⁵⁶Co in the f7/2–p3/2 shell model with pairing and quadrupole forces, spin 2

⁵⁶Co is modelled as seven protons and nine neutrons outside an inert ⁴⁰Ca core, in the finite basis of the orbits 0f7/2 and 1p3/2 at ε = 0 and 2.1 MeV. They interact only through isovector pairing of time-reversed states, with G = 0.3 MeV (so that a J = 0 pair in one orbit gains (j + ½)G), and the force −0.12 MeV·(r₁r₂/b²)² P₂(cos θ₁₂) between distinct nucleons, for oscillator orbitals of length b. Bound E, the lowest of the 1,297 levels with spin I = 2.

Bounds are rounded outwards (lower ones down, upper ones up). Gaps come from the printed numbers, and each set of other percentages is rounded to sum to 100%, counting any unlisted rest.

Diagonal elements of the interaction V, in MeV:
f7/2–f7/2, J = 0…7: −1.78, −0.47, −0.27, −0.03, 0.19, 0.30, 0.19, −0.27
f7/2–p3/2, J = 2…5: −0.33, 0.05, 0.49, −0.59 (T = 0) and −0.36, 0.18, 0.12, 0.27 (T = 1)
p3/2–p3/2, J = 0…3: −1.09, −0.10, 0.29, −0.10
Between J = 0 pairs in f7/2, p3/2, V ≈ [−1.78, −1.46; −1.46, −1.09].

Average over all determinants of protons (f7/2)⁷, neutrons (f7/2)⁸ (p3/2)¹. Pair counts times means of the unrounded V, isospin 0 then 1, are 31.5·(−0.0643) + 73.5·0.0398 for f7/2–f7/2 and 3.5·(−0.1080) + 11.5·0.1080 for f7/2–p3/2. With Σε = 2.1, this centroid, taken without regard to spin, is 3.86.

H is the sum over 120 pairs of V + (ε₁ + ε₂)/15, whose lowest eigenvalues, with their (J, T), are at least −2.831 (0, 1), −0.771 (1, 0), −0.701 (5, 0), −0.683 (2, 1) and −0.652 (3, 0). So E ≥ 120·(−2.831) ≥ −339.72. By Yang's bound one pair state holds at most 16·10/(2·24) = 10/3 pairs, so filling the multiplets gives E ≥ 10·(−2.831) + 10·(−0.771) + (110/3)·(−0.701) + 50·(−0.683) + (40/3)·(−0.652) ≥ −104.57.

Minimizing ⟨H⟩ over two-body density matrices that obey necessary conditions gives a lower bound. Coupled to good angular momentum, the matrix has 30 entries, with ⟨I²⟩ = 6 (which fixes the spin only on average) and ⟨T²⟩ ≥ 2. D, Q and G require ⟨O†O⟩ ≥ 0 for O = aa, a†a† and a†a, and T1 and T2 require ⟨O†O + OO†⟩ ≥ 0 for a†a†a† and a†a†a, in blocks labelled by the rank and isospin of O. Where a row's optimum clearly violates a block not yet imposed, one is named. The last row gives up isospin averaging, to fix exactly Z = 7 valence protons.
conditions | blocks, largest size | E ≥ | gap | violated eigenvalue | time
D | 12, 3 | −192.38 | 7976% | G(1, 0): −12 | 20 ms
DQ | 24, 3 | −42.39 | 1803% | G(1, 0): −3.0 | 40 ms
DG | 28, 4 | −10.36 | 485% | Q(3, 0): −0.15 | 40 ms
DQG | 40, 4 | −6.53 | 328% | T2(5/2, 1/2): −0.18 | 50 ms
+T1 | 58, 12 | −6.34 | 320% | T2(5/2, 1/2): −0.15 | 0.1 s
+T2 | 79, 34 | −3.10 | 186% | – | 0.3 s
+sharp Z | 86, 68 | −2.04 | 143% | – | 2 s
From above, diagonalization (13,272 states, 5 s) gives 1.43. So −2.04 ≤ E ≤ 1.43 MeV, with the lower bound from the +sharp Z row, whose own certificate isn't printed. Gaps to that upper bound are shares of 2.43 MeV, the trial state's gain below the centroid.

In the trial state, the DQG certificate's squares make up its gap of 7.96 MeV (G 71%, Q 29%). Of its 16 G blocks, these matter most. Listed, from unrounded values, are the lowest eigenvalue at the DQ optimum, the MeV lost if the block is dropped, its squares' value in the trial state, and the main transitions in its leading square.
block | eigenvalue | loss | value | transitions
(3, 0) | −3.00 | 1.5 | 1.10 | 39% p3/2→p3/2, 29% f7/2→f7/2, 25% p3/2→f7/2
(5, 0) | −1.19 | 0.68 | 1.06 | 55% p3/2→f7/2, 23% f7/2→f7/2, 22% f7/2→p3/2
(2, 0) | −1.19 | 0.48 | 0.53 | 64% p3/2→f7/2, 34% f7/2→p3/2
(3, 1) | −0.67 | 0.43 | 0.96 | 38% p3/2→p3/2, 34% p3/2→f7/2, 20% f7/2→f7/2
(1, 0) | −3.00 | 0.36 | 0.36 | 77% p3/2→p3/2, 23% f7/2→f7/2
(2, 1) | −0.16 | 0.28 | 0.75 | 61% p3/2→f7/2, 20% p3/2→p3/2, 18% f7/2→f7/2
(4, 0) | −1.19 | 0.24 | 0.42 | 81% p3/2→f7/2, 17% f7/2→p3/2
(1, 1) | −0.80 | 0.085 | 0.29 | 64% f7/2→f7/2, 36% p3/2→p3/2

The orbits' occupations (uncertified), and the number of pairs in the fullest J = 0 isotriplet:
optimum | f7/2 | p3/2 | pairs
DQ | 12.00 | 4.00 | 19.98
DQG | 12.09 | 3.91 | 4.28
+T1 | 12.07 | 3.93 | 4.30
+T2 | 13.35 | 2.65 | 3.38
diagonalization | 13.11 | 2.89 | 2.50

The lowest level of each of these spins, with the same H, has these two lower bounds and upper bound:
I | DQG | +T2, proton number fixed exactly | E ≤
0 | −6.71 | −2.26 | 0.93
1 | −6.65 | −2.19 | 1.87
2 | −6.53 | −2.04 | 1.43
3 | −6.34 | −1.81 | 1.01
4 | −6.09 | −1.50 | 0.87
5 | −5.75 | −1.10 | 1.36
6 | −5.35 | −0.60 | 2.48
These figures can't order I = 0, 1, 2, 3, 5 or 6 against I = 4.